Bound states of a network with four attractive vertices and two leads

The wires are BC, BE, DE of length 1; AB, AC, AD, CF, DF, EF of length 3. Half-infinite leads start at B and E. A continuous ψ has the energy ∫ψ′² + Σαψ(vertex)², with α = −2 at A, B, E and F; α = 0 at C and D. Count the levels λ = −κ² below the continuum, and bound them.

Bounds on λ and κ are rounded outwards (lower ones down, upper ones up), and for the supersolution κ coth κℓ is rounded down and κ/sinh κℓ up. Percentages and factors come from the printed bounds, and are rounded up.

For given vertex values, named after the vertices, the least energy is approached with ψ linear on the wires and nearly constant on the leads:

−A² + B²/3 + 5C²/3 + 5D²/3 + E²/3 − F² − 2AB/3 − 2AC/3 − 2AD/3 − 2BC − 2BE − 2CF/3 − 2DE − 2DF/3 − 2EF/3
= −(A + B/3 + C/3 + D/3)² + (4/9)(B − 2C + D/4 − 9E/4)² + (7/4)(D + 4C/21 − 3E/7 − 4F/21)² − (4/63)(C + 117E/4 + 17F/4)² + (625/12)(E + 89F/625)² − (608/625)F².

With three negative squares, there are exactly three negative levels.

Cutting every wire at its midpoint lowers all levels, and forcing ψ = 0 at a vertex's neighbours raises the lowest. Either way, each attractive vertex is left at the centre of a star, whose κ solves one equation.

vertex | cut star | pinned star
A, F | κ[3 tanh(3κ/2)] = 2, κ ≤ 0.8 | κ[3 coth(3κ)] = 2, κ ≥ 0.638
B, E | κ[1 + 2 tanh(κ/2) + tanh(3κ/2)] = 2, κ ≤ 0.78 | unbound: Σ1/ℓ = 7/3 ≥ 2

So −0.640 ≤ λ₁ ≤ −0.407.

For given vertex values, the least energy plus κ²∫ψ² is a quadratic form. Its matrix Q has the diagonal α + κ×(leads) + Σκ coth κℓ and the off-diagonals −κ/sinh κℓ. At κ = 0.72, (κ coth κℓ, κ/sinh κℓ) is (1.167, 0.919) for ℓ = 1; (0.739, 0.169) for ℓ = 3. Rounded down and applied to (21, 12, 7, 7, 12, 21), Q gives

A: 0.217×21 − 0.169×(12 + 7 + 7) = 0.163
B: 1.793×12 − 0.169×21 − 0.919×(7 + 12) = 0.506
C: 2.645×7 − 0.169×(21 + 21) − 0.919×12 = 0.389
D: 2.645×7 − 0.169×(21 + 21) − 0.919×12 = 0.389
E: 1.793×12 − 0.919×(12 + 7) − 0.169×21 = 0.506
F: 0.217×21 − 0.169×(7 + 7 + 12) = 0.163

Such a positive vector with no negative row (a supersolution) makes Q positive semidefinite, so λ₁ ≥ −0.5184. In general Q has one negative pivot for each level below −κ². Take the pivots from A to F.

At κ = 0.714 they are 0.202, 1.63, 1.80, 2.45, 0.583, 0.0043, and at 0.713 the negative one is F's −0.0048, so −0.5098 ≤ λ₁ ≤ −0.5083.
At κ = 0.645 they are 0.017, −0.488, 19.0, 3.17, 1.61, 0.0015, and at 0.644 the negative ones are B's −0.87 and F's −0.0039, so −0.4161 ≤ λ₂ ≤ −0.4147.
At κ = 0.424 they are −0.511, 1.17, 1.58, 2.14, −0.349, 0.0069, and at 0.423 the negative ones are A's −0.51, E's −0.36 and F's −0.0035, so −0.17978 ≤ λ₃ ≤ −0.17892.

Against those upper bounds, κ² of the deepest cut stars overstates the binding energies by at most 26%, 55% and a factor of 3.5, and the supersolution, with κ set just above the numerical ground state's, overstates the first by at most 2.0%.